¹⁴⁶Gd in the g7/2–d5/2–d3/2–h11/2–s1/2 shell model with a contact force

¹⁴⁶Gd is modelled as 14 protons outside an inert ¹³²Sn core, in the finite basis of the orbits 0g7/2, 1d5/2, 1d3/2, 0h11/2 and 2s1/2 at ε = 0, 1, 2.4, 2.8 and 3 MeV. They interact only through the contact force −C b³ δ(r₁ − r₂), for oscillator orbitals of length b, with C = 60 MeV. Bound the ground-state energy E, the lowest of 2.5×10⁷ levels.

Bounds are rounded outwards (lower ones down, upper ones up). Gaps come from the printed numbers, and each set of other percentages is rounded to sum to 100%, counting any unlisted rest.

Some diagonal elements of the interaction V, in MeV:
g7/2–g7/2, J = 0, 2, 4, 6: −2.30, −0.55, −0.27, −0.13
g7/2–d5/2, J = 1…6: 0, −0.07, 0, −0.16, 0, −0.44
g7/2–d3/2, J = 2…5: −0.65, 0, −0.20, 0
d5/2–d5/2, J = 0, 2, 4: −2.10, −0.48, −0.20
d5/2–d3/2, J = 1…4: 0, −0.24, 0, −0.80
d3/2–d3/2, J = 0, 2: −1.40, −0.28
Between J = 0 pairs in g7/2, d5/2, d3/2, h11/2, s1/2, V ≈ [−2.30, −1.09, −0.89, −2.43, −0.55; −1.09, −2.10, −1.71, −1.26, −0.78; −0.89, −1.71, −1.40, −1.03, −0.64; −2.43, −1.26, −1.03, −2.84, −0.64; −0.55, −0.78, −0.64, −0.64, −1.92].

Average over all determinants of (g7/2)⁸ (d5/2)⁶. Pair counts times means of the unrounded V are 28·(−0.328) for g7/2–g7/2, 48·(−0.157) for g7/2–d5/2 and 15·(−0.420) for d5/2–d5/2. With Σε = 6, this centroid gives E ≤ −17.02.

H is the sum over 91 pairs of V + (ε₁ + ε₂)/13, whose lowest eigenvalues are at least −6.613 (J = 0⁺), −2.122 (J = 2⁺), −1.895 (J = 0⁺), −1.125 (J = 4⁺), −1.004 (J = 0⁺) and −0.694 (J = 2⁺). So E ≥ 91·(−6.613) ≥ −601.79. By Yang's bound one pair state holds at most 14·20/(2·32) = 35/8 pairs, so filling the multiplets gives E ≥ (35/8)·(−6.613) + (175/8)·(−2.122) + (35/8)·(−1.895) + (315/8)·(−1.125) + (35/8)·(−1.004) + (133/8)·(−0.694) ≥ −143.87.

Minimizing ⟨H⟩ over two-body density matrices that obey necessary conditions gives a lower bound. Coupled to good angular momentum, the matrix has 160 entries. D, Q and G require ⟨O†O⟩ ≥ 0 for O = aa, a†a† and a†a, and T1 and T2 require ⟨O†O + OO†⟩ ≥ 0 for a†a†a† and a†a†a, in blocks labelled by the rank and parity of O. Where a row's optimum clearly violates a block not yet imposed, one is named.
conditions | blocks, largest size | E ≥ | gap | violated eigenvalue | time
D | 17, 9 | −601.693 | 5184% | G(1⁺): −6.1 | 60 ms
DQ | 34, 9 | −601.684 | 5184% | G(1⁺): −6.0 | 0.1 s
DG | 37, 14 | −28.734 | 5.9% | Q(0⁺): −0.20 | 0.2 s
DQG | 54, 14 | −28.684 | 5.4% | T2(3/2⁺): −0.16 | 0.2 s
+T1 | 81, 37 | −28.646 | 5.1% | T2(3/2⁺): −0.11 | 1 s
+T2 | 112, 118 | −28.161 | 0.70% | – | 16 s
From above, Hartree–Fock (0.1 s) gives −17.020 and seniority 0 (105 states, 0.1 s) gives −28.084. So −28.161 ≤ E ≤ −28.084 MeV, with the lower bound from the +T2 row, whose own certificate isn't printed. Gaps to that upper bound are shares of 11.064 MeV, the trial state's gain below the centroid, and include that state's own error.

In the trial state, the DQG certificate's squares make up its gap of 0.600 MeV (G 66%, D 18%, Q 16%). Of its 20 G blocks, these matter most. Listed, from unrounded values, are the lowest eigenvalue at the DQ optimum, the MeV lost if the block is dropped, its squares' value in the trial state, and the main transitions in its leading square.
block | eigenvalue | loss | value | transitions
(1⁺) | −6.00 | 20 | 0.01 | 39% h11/2→h11/2, 31% d5/2→d5/2, 11% d3/2→d5/2
(3⁺) | −6.00 | 4.3 | 0.02 | 37% h11/2→h11/2, 31% g7/2→g7/2, 11% d5/2→d5/2
(5⁺) | −6.00 | 0.61 | 0.003 | 73% h11/2→h11/2, 9% g7/2→g7/2, 8% d5/2→g7/2
(2⁻) | −5.22 | 0.41 | 0.07 | 79% h11/2→g7/2, 21% g7/2→h11/2
(3⁻) | −5.22 | 0.15 | 0.02 | 49% h11/2→d5/2, 27% h11/2→g7/2, 18% d5/2→h11/2
(4⁻) | −5.22 | 0.12 | 0.02 | 33% h11/2→d3/2, 24% h11/2→g7/2, 23% d3/2→h11/2
(6⁻) | −5.22 | 0.10 | 0.03 | 26% s1/2→h11/2, 24% h11/2→s1/2, 16% h11/2→g7/2
(2⁺) | −5.85 | 0.099 | 0.06 | 49% d3/2→g7/2, 18% d5/2→g7/2, 13% g7/2→d3/2

The orbits' occupations (uncertified), and the number of pairs in the fullest J = 0 state, with I the total spin:
optimum | g7/2 | d5/2 | d3/2 | h11/2 | s1/2 | pairs | ⟨I²⟩
DQ | 4.00 | 2.85 | 1.79 | 4.55 | 0.81 | 91.00 | −3096.3
DQG | 6.03 | 3.58 | 1.35 | 2.64 | 0.40 | 3.58 | 0.0
+T1 | 6.03 | 3.56 | 1.33 | 2.68 | 0.39 | 3.61 | 0.0
+T2 | 5.85 | 3.46 | 1.34 | 2.92 | 0.42 | 3.73 | 0.1
Hartree–Fock | 8.00 | 6.00 | 0 | 0 | 0 | 1.00 | 0
seniority 0 | 5.80 | 3.43 | 1.37 | 2.98 | 0.42 | 3.77 | 0

With ⟨H⟩ ≤ −28.08 added, the last rung proves that the lowest state has, on average, 5.46 to 6.23 nucleons in g7/2, 3.07 to 3.86 in d5/2, 1.06 to 1.66 in d3/2, 2.49 to 3.37 in h11/2 and 0.24 to 0.63 in s1/2. So d5/2 holds at least 2.14 fewer than the 6 of simple filling.